Quantum bond vibrations in a C₁₆H₁₄⁻ skeleton with two six-membered rings

In a Su–Schrieffer–Heeger model without Coulomb terms, 17 π electrons in all, each of spin ½, move on 16 carbon atoms, bonded along 1–2–3–4–5–6–7–8–9–10–5, 8–11–12–13–14–15–16–11. The one-electron matrix h has −t on each of the 17 bonds, and each t is the coordinate of its own untruncated oscillator, with the potential (t − 1)²/κ and the quantum ω. In units of an unstrained bond's hopping, κ = 0.6 and ω = 0.1. Enclose the ground energy E, counted from the free oscillators' zero-point energy.

Bounds are rounded outwards (lower ones down, upper ones up), and both terms of a bond's energy are rounded so as to lower it. The tables' gaps come from the printed numbers.

At t = 1, det(x + h) = (x − 1)²(x + 1)²(x¹² − 15x¹⁰ + 84x⁸ − 218x⁶ + 263x⁴ − 127x² + 16). The occupied Hückel levels are −2.311, −2.023, −1.669, −1.356, −1.000, −1.000, −0.869, −0.435, 0.435, the last singly, which before rounding give −20.890. A Lewis structure that doubles 1–2, 3–4, 5–10, 6–7, 8–9, 11–16, 12–13, at t = 1.6, gives E ≤ −7·2.6 = −18.2.

At any geometry the electrons' energy is at least −tr|X| + μ, with X = h − μ, and tr|X| ≤ tr(A + XA⁻¹X)/2 for every matrix A > 0. That is quadratic in the t's, so H lies above a set of softened harmonic oscillators. For μ = 0 and a diagonal A, each atom adds −A/2. A bond gains −ct², with c the mean of 1/A on its two atoms, and its ground energy is −c/(1 − κc) + (ω/2)(√(1 − κc) − 1).
A = 2.1, as in McClelland's bound, gives E ≥ −16·1.05 − 17(0.6667 + 0.0078) = −28.2665. Better, take A = 1.5 on the one atom with one bond, 2 on the twelve atoms with two bonds and 2.4 on the three atoms with three bonds:
one bond of type 1–2: c = 7/12, 1 − κc = 13/20, energy −0.8975 − 0.0097
eight bonds of type 2–2: c = 1/2, 1 − κc = 7/10, energy −0.7143 − 0.0082
seven bonds of type 2–3: c = 11/24, 1 − κc = 29/40, energy −0.6322 − 0.0075
one bond of type 3–3: c = 5/12, 1 − κc = 3/4, energy −0.5556 − 0.0067
So E ≥ −(1·1.5 + 12·2 + 3·2.4)/2 − 1·0.9072 − 8·0.7225 − 7·0.6397 − 1·0.5623 = −28.0774.

From above, relaxing the bonds to t = 1 + κp, with p the bond order, moves the levels to −3.11, −2.76, −2.30, −1.83, −1.44, −1.41, −1.22, −0.63, 0.63, at an elastic cost of 3.950. From the unrounded levels, that determinant gives E ≤ −24.828, and mixing in states with one phonon and one electron–hole pair gives E ≤ −24.880 (30 ms). The tables give upper minus lower bound relative to the upper bound's gain over Hückel, here 3.990. The choice A = |X|, with μ at the Fermi level, makes the inequality exact at one geometry, but here μ lies on the half-filled level, so |X| is singular. The first two rows are worked above, and the last bound is a separate certificate with a full matrix A.
A | E ≥ | gap
a number | −28.2665 | 85%
by number of bonds | −28.0774 | 80%
optimized (30 ms) | −25.219 | 8.5%

The optimized A leaves frequencies of 0.34 to 0.84 times ω. Against the determinant it loses 0.391, 32% of that in the potential's minimum and 68% in zero-point energy, while the phonon admixture gains 0.052. Uncertified:
bonds | relaxed t | mean t in the lower bound
1–2 | 1.49 | 1.49
2–3 | 1.31 | 1.30
3–4 | 1.40 | 1.41
4–5 | 1.32 | 1.31
5–6, 5–10 | 1.31 | 1.32
6–7, 9–10 | 1.44 | 1.44
7–8, 8–9 | 1.34 | 1.34
8–11 | 1.24 | 1.24
11–12, 11–16 | 1.36 | 1.35
12–13, 15–16 | 1.41 | 1.41
13–14, 14–15 | 1.39 | 1.39

one change | range of relaxed t | E ≥, optimized A | E ≤ | gap
ω = 0.03 | as above | −25.021 | −24.845 | 4.5%
ω = 0.3 | as above | −25.691 | −24.967 | 18%
ω = 0.5 | as above | −26.103 | −25.039 | 26%
ω = 1 | as above | −27.025 | −25.180 | 43%
κ = 0.1 | 1.04 to 1.08 | −21.653 | −21.555 | 15%
κ = 0.2 | 1.08 to 1.16 | −22.376 | −22.221 | 12%
κ = 0.3 | 1.12 to 1.24 | −23.091 | −22.886 | 10%
κ = 1.2 | 1.48 to 2.02 | −29.468 | −28.870 | 7.5%
κ = 1.5 | 1.60 to 2.30 | −31.604 | −30.868 | 7.4%